What does it cost to align the spins of Gd⁵²⁺?

Gd⁵²⁺ (magnesium-like gadolinium) has 12 electrons and a fixed nucleus, with H = Σᵢ(−½∇ᵢ² − 64/rᵢ) + W (continuum, nonrelativistic, atomic units), where W sums 1/rᵢⱼ over 66 pairs. Bound the lowest energy E(S) at total spin S = 0, 1, 2, 3, 4, 5 and 6, and compare it with the ground state's, E₀.

Bounds, including those on the percentage cost of full polarization, are rounded outwards (lower ones down, upper ones up). Gaps and percentages come from the printed numbers.

The Hartree–Fock determinant [Ne] 3s² ¹S gives E₀ ≤ −7992.2. A multiplet of spin S or more has a component with 6 + S electrons up and 6 − S down, which fill levels separately. Without W, shell n holds n² of each at −2048/n²:

S | up, by shell | down, by shell | Σ 1/(2n²) | E(S) ≥
0 | 1 + 4 + 1 | 1 + 4 + 1 | 19/9 | −8647.2
1 | 1 + 4 + 2 | 1 + 4 | 19/9 | −8647.2
2 | 1 + 4 + 3 | 1 + 3 | 49/24 | −8362.7
3 | 1 + 4 + 4 | 1 + 2 | 71/36 | −8078.3
4 | 1 + 4 + 5 | 1 + 1 | 137/72 | −7793.8
5 | 1 + 4 + 6 | 1 | 11/6 | −7509.4
6 | 1 + 4 + 7 | 0 | 25/18 | −5688.9

This already excludes S ≥ 4 for the ground state. Smearing the 12 electrons to Gaussians of width s lowers their repulsion, and their difference from a screening charge (charges q shaped like exp(−r²/a²)) has a positive Coulomb energy. Dropping that square gives Onsager's inequality W ≥ Σᵢu(rᵢ) − D, with u(r) = maxₛ[Σq erf(r/√(a² + s²))/r − 1/(√(2π)s)] and D = ΣΣqq′/√(π(a² + a′²)). That leaves independent electrons, whose lowest levels we add up. In −½∇² − 64/r + u with no condition on the spin, (q, a) = (1.8, 0.024), (6.6, 0.072), (3.5, 0.18) gives D ≤ 672.60 and, per electron, the lower bounds 1s² −1895.90, 2s² −417.20, 2p⁶ −407.28, 3s² −173.59, so E₀ ≥ −7417.06 − 672.60 ≥ −8089.7.

Refitting the screening for each S, and taking a determinant of that spin, brackets each excitation energy:

S | determinant | E(S) ≤ | E(S) ≥ | E(S) − E₀
0 | [Ne] 3s² | −7992.2 | −8089.7 | 0 to 97.5
1 | [Ne] 3s 3p | −7988.8 | −8086.0 | 0 to 100.9
2 | 1s² 2s² 2p⁵ 3s 3p² | −7756.8 | −7847.4 | 144.8 to 332.9
3 | 1s² 2s² 2p⁴ 3s 3p³ | −7522.4 | −7605.4 | 386.8 to 567.3
4 | 1s² 2s² 2p³ 3s 3p³ 3d | −7280.2 | −7355.3 | 636.9 to 809.5
5 | 1s² 2s 2p³ 3s 3p³ 3d² | −7028.3 | −7095.1 | 897.1 to 1061.4
6 | 1s 2s 2p³ 3s 3p³ 3d³ | −5286.2 | −5330.8 | 2661.4 to 2803.5

Here are the certificates for four of these rows. For S = 1, (q, a) = (1.8, 0.024), (6.5, 0.071), (3.6, 0.18) and D ≤ 672.86 (the unrounded sum of self-energies near 53.9, 237, 28.7 and cross terms near 176, 40.3, 136). For S = 2, (q, a) = (1.8, 0.024), (5.8, 0.071), (4.3, 0.19) and D ≤ 623.24 (the unrounded sum of self-energies near 53.9, 189, 38.8 and cross terms near 157, 45.6, 139). For S = 4, (q, a) = (1.8, 0.024), (4.2, 0.071), (5.9, 0.19) and D ≤ 540.32 (the unrounded sum of self-energies near 53.9, 99.1, 73.1 and cross terms near 114, 62.6, 138). For S = 6, (q, a) = (1.3, 0.034), (3.8, 0.082), (6.9, 0.2) and D ≤ 434.61 (the unrounded sum of self-energies near 19.8, 70.3, 95.0 and cross terms near 62.8, 49.9, 137). Lower bounds on the filled levels:

subshell | S = 1 | S = 2 | S = 4 | S = 6
1s | 1↑ 1↓ −1895.59 | 1↑ 1↓ −1902.90 | 1↑ 1↓ −1916.97 | 1↑ −1945.79
2s | 1↑ 1↓ −417.26 | 1↑ 1↓ −421.04 | 1↑ 1↓ −427.79 | 1↑ −436.48
2p | 3↑ 3↓ −407.31 | 3↑ 2↓ −411.78 | 3↑ −419.95 | 3↑ −430.96
3s | 1↑ −173.62 | 1↑ −174.76 | 1↑ −176.65 | 1↑ −178.86
3p | 1↑ −169.95 | 2↑ −171.27 | 3↑ −173.49 | 3↑ −176.18
3d | empty | empty | 1↑ −168.48 | 3↑ −171.19

So E(1) ≥ −7413.13 − 672.86 ≥ −8086.0, E(2) ≥ −7224.08 − 623.24 ≥ −7847.4, E(4) ≥ −6814.97 − 540.32 ≥ −7355.3 and E(6) ≥ −4896.12 − 434.61 ≥ −5330.8. As −7847.4 > −7992.2, every ground state of Gd⁵²⁺ has S ≤ 1. S = 1 is not excluded: its determinant is 3.4 above the best one, but its gap is 97.2. Between neighbouring rows the bounds prove E(1) < E(2), E(2) < E(3), E(3) < E(4), E(4) < E(5) and E(5) < E(6).

Each gap, split by evaluating the steps in the determinant, against its exchange energy X (uncertified):

S | gap | smearing loss | dropped square | the rest | X | gap/X
0 | 97.5 | 46.0 | 51.0 | 0.5 | 113 | 0.86
1 | 97.2 | 45.8 | 50.8 | 0.6 | 114 | 0.85
2 | 90.6 | 42.7 | 47.3 | 0.6 | 108 | 0.84
3 | 83.0 | 39.0 | 43.5 | 0.5 | 104 | 0.80
4 | 75.1 | 34.9 | 39.9 | 0.3 | 102 | 0.74
5 | 66.8 | 31.0 | 35.5 | 0.3 | 102 | 0.65
6 | 44.6 | 17.5 | 26.8 | 0.3 | 89.3 | 0.50

From S = 0 to 6 the antiparallel pairs, which no Fermi hole keeps apart, go from 36 to 0, and the smearing loss from 41% to 20% of X. Full polarization costs between 33.2% and 34.7% of the total binding energy.